Casimir inequalities for a spin-(½, ½, 1, 1) Heisenberg strip with four sites and one triangle per cell

Each cell n ∈ ℤ has spins aₙ, bₙ, cₙ and dₙ of lengths ½, ½, 1 and 1 (ħ = 1), and

H = Σₙ [aₙ·bₙ + aₙ·cₙ + bₙ·cₙ + cₙ·dₙ + dₙ·dₙ₊₁].

Bound the ground-state energy per cell, e, in exact rationals by adding angular momenta.

Bounds and percentage ranges are rounded outwards (lower ends down, upper ends up), but a fraction's decimal after ≈ is rounded to the nearest. The gap and percentages come from the printed bounds.

Averaged over n, let x = ⟨aₙ·bₙ⟩, y = ⟨aₙ·cₙ + bₙ·cₙ⟩/2, z = ⟨cₙ·dₙ⟩ and u = ⟨dₙ·dₙ₊₁⟩, so that e = x + 2y + z + u. A block here is two groups of spins, with one coupling inside each and one between them. The pairs in a group of total length A add up to [A(A + 1) − Σs(s + 1)]/2, and groups of lengths A ≥ B have a scalar product in [−B(A + 1), AB]. A block's lowest level, averaged over its images under the lattice's symmetries, is a linear inequality on the means, and a linear program combines these.

Single bonds give x ≥ −3/4, y ≥ −1, z ≥ −2 and u ≥ −2, so e ≥ −3/4 − 2 − 2 − 2 = −27/4 = −6.75.

Blocks of three spins:
- With a₁ + b₁ of length 0 or 1, c₁·(a₁ + b₁) + 2 a₁·b₁ is at least 0 − 3/2 = −3/2 or −2 + 1/2 = −3/2, so x + y ≥ −3/4 (the last optimum had −7/4).
- d₂·(d₁ + c₂) ≥ −1×(2 + 1), so z + u ≥ −3 (was −4).
Then e = (x + y) + y + (z + u) ≥ −3/4 − 1 − 3 = −19/4 = −4.75. An optimal point is x = 1/4, y = −1, z = −3/2, u = −3/2.

Blocks of four spins:
- c₁·(a₁ + b₁ + d₁) ≥ −1×(2 + 1), so 2y + z ≥ −3 (was −7/2).
- d₂·(d₁ + c₂ + d₃) ≥ −1×(3 + 1), so z + 2u ≥ −4 (was −9/2).
Then e = (x + y) + (1/2)(2y + z) + (1/2)(z + 2u) ≥ −3/4 − 3/2 − 2 = −17/4 = −4.25. An optimal point is x = −1/4, y = −1/2, z = −2, u = −1. Such blocks of five or six gain nothing in x, y, z and u alone.

All two-group blocks of up to six among nine consecutive spins (ordered a₁, b₁, c₁, d₁, a₂, …), with 18 unknowns, stay at −17/4.

From above, take products of blocks in which two groups at full length are coupled to their least total spin. The projection theorem gives the moments, and a bond between blocks has their product. Periods of 1 and 2 cells were searched.
- Single spins, repeated every two cells: point a₁, b₁, d₁, c₂ up and c₁, a₂, b₂, d₂ down. Then x = 1/4, y = −1/2, z = −1 and u = −1, so e ≤ −11/4 = −2.75.
- Pairs, repeated every two cells: couple c₁ with b₁ to total spin ½, pointing down, so that ⟨b₁·c₁⟩ = −1, ⟨cᶻ₁⟩ = −2/3 and ⟨bᶻ₁⟩ = 1/6; likewise c₂ with b₂, pointing up; point a₁, d₁ up and a₂, d₂ down. Then x = 1/12, y = (−2×1 − 2×1/3)/4 = −2/3, z = −2/3 and u = −1, so e ≤ −35/12 ≈ −2.9167.
- Up to five spins, repeated every two cells: couple a₁ + b₁ + d₁ (spin 2) with c₁ to total spin 1, pointing up, so that, for example, ⟨a₁·c₁⟩ = −3/4, ⟨c₁·d₁⟩ = −3/2, ⟨aᶻ₁⟩ = 3/8, ⟨dᶻ₁⟩ = 3/4 and ⟨cᶻ₁⟩ = −1/2; likewise a₂ + b₂ + d₂ with c₂, pointing down. Then x = 1/4, y = −3/4, z = −3/2 and u = −9/16, so e ≤ −53/16 = −3.3125.

Numerically, locally translation-invariant density matrices on 9 spins certify e ≥ −3.923 (3 s for the best cluster tried), and a matrix-product state of bond dimension 32 certifies e ≤ −3.792 (2 s). The gap between the rational bounds −17/4 and −53/16 is 0.938, about 25% of |e| ≈ 3.792. By the numerical bounds, the rational lower bound's own error is 34 to 49% of that gap.

The matrix-product state has x = 0.250, y = −0.853, z = −1.149 and u = −1.188 (uncertified). Its excess over −17/4, which includes its own error, is the sum of each inequality's slack times its multiplier:

inequality | slack | multiplier | product
x + y ≥ −3/4 | 0.147 | 1 | 0.147
2y + z ≥ −3 | 0.145 | 1/2 | 0.073
z + 2u ≥ −4 | 0.475 | 1/2 | 0.238

These products, from the rounded means, add up to 0.458.

With coupling J on the u bonds, e = x + 2y + z + Ju. Other blocks then matter too:
- d₂·(d₁ + d₃) ≥ −1×(2 + 1), so u ≥ −3/2.

J | optimal x, y, z, u | e ≥
0 to 1 | −1/4, −1/2, −2, −1 | −13/4 − J
1 to 4 | 1/4, −1, −1, −3/2 | −11/4 − (3/2)J